Ground state of 10 particles with the Coulomb repulsion 1/r on a spherical cap

10 identical classical particles lie on the part z ≥ 1/2 of the sphere ρ² + z² = 1 (ρ is the distance from the z axis). Each of the 45 pairs adds v = 1/r, with r the straight-line distance. Enclose the lowest energy E₀ over all configurations.

Bounds, including the cost of any other n, are rounded outwards (lower ones down, upper ones up). Gaps come from the printed bounds.

The tangent in r² at r = 1.29 gives v ≥ 1.1627 − 0.23292r² (rounded outwards). All points lie in a ball of squared radius 0.75, so Σ_pairs r² ≤ 75, and E₀ ≥ 34.85. A regular 10-gon at ρ = 0.86 has the distances 0.532, 1.011, 1.392, 1.636, 1.72. Unrounded, they give v = 1.8814, 0.98913, 0.71864, 0.61132, 0.58140, so E₀ ≤ 44.92.

The best of 600 numerical descents (point group C9v), with its particles grouped by place on the meridian, and with distances and energies from the unrounded positions:
particles | ρ | z | azimuths φ (°) | nearest r | Σv within
1 | 0 | 1 | – | 1 | 0
9 | 0.866 | 0.5 | 0 40 80 120 160 200 240 280 320 | 0.592 | 34.55262
Pairs between rows add 9.00000. The total, verified and rounded up, gives E₀ ≤ 43.5527.

Let K(x, x′) = Σ_m K_m(s, s′) cos m(φ − φ′), s being the place on the meridian. If each K_m is a positive semidefinite form in a few functions of s, then Σ_ij K, with i = j included, is a sum of squares. Subtracting it and sharing the one-body terms among the pairs gives E₀ ≥ 45 min [v − 2K(x, x′) + W(x) + W(x′)] with W = −K(x, x)/9. With functions adapted to the trial configuration above, a semidefinite program picks K at sampled positions, and the minimum is then bounded rigorously on small cells that cover all positions. Its dual, the relaxed optimum, is a pair distribution that no configuration need have. The table gives its (uncertified) particle count and mean z in zones cut midway between the rows above, omitting zones with under 0.01 and merging neighbours whose means nearly coincide. Gaps are relative to 10a|v′(a)| = 16.9, with a = 0.592 the median nearest distance.
functions for m = 0, 1, … | relaxed optimum | lower bound | gap | seconds
3 1 1 | 10 at 0.5 | 39.20 | 26% | 4.2
3 2 1 1 1 | 1 at 0.98, 9 at 0.5 | 42.740 | 4.8% | 4.0
5 3 3 2 1 1 1 | 1 at 1, 9 at 0.5 | 43.4820 | 0.42% | 4.6
6 5 4 3 3 2 2 2 1 1 1 | 1 at 1, 9 at 0.5 | 43.5513 | 0.0083% | 6.3

A harmonic costs nothing on a thin ring where its own sum vanishes. On the trial's largest row, the unrounded angles give Σ_ij cos m(φ − φ′) = 0, 0, 0, 0, 0, 0, 0, 0, 81, 0 for m = 1 to 10. Most of the best kernel's gap of 0.0014 is lost in passing from sampled positions to whole cells.

The number n of particles with z > cos(π/6) ≈ 0.866 is 1 in the trial and 1 in the best kernel's relaxed optimum. Once n is fixed, pairs with two, one or no particles there can have separate minima. For n = 1 a new kernel gives 9 × 0.9691562 + 36 × 0.9674762 ≥ 43.5515. One more kernel is made for n = 0 and one for n = 2 to 10 together (15 s in all), and each n takes the best bound from any kernel, the earlier ones included:
n | E, at least
0 | 44.2299
1 | 43.5515
2 | 43.9911
3 | 44.7463
4 to 10 | 45.5289
Every ground state thus has n = 1, and any other n costs at least 0.43 more. In all, 43.5515 ≤ E₀ ≤ 43.5527, a gap of 0.0071% against the tangent's 51%.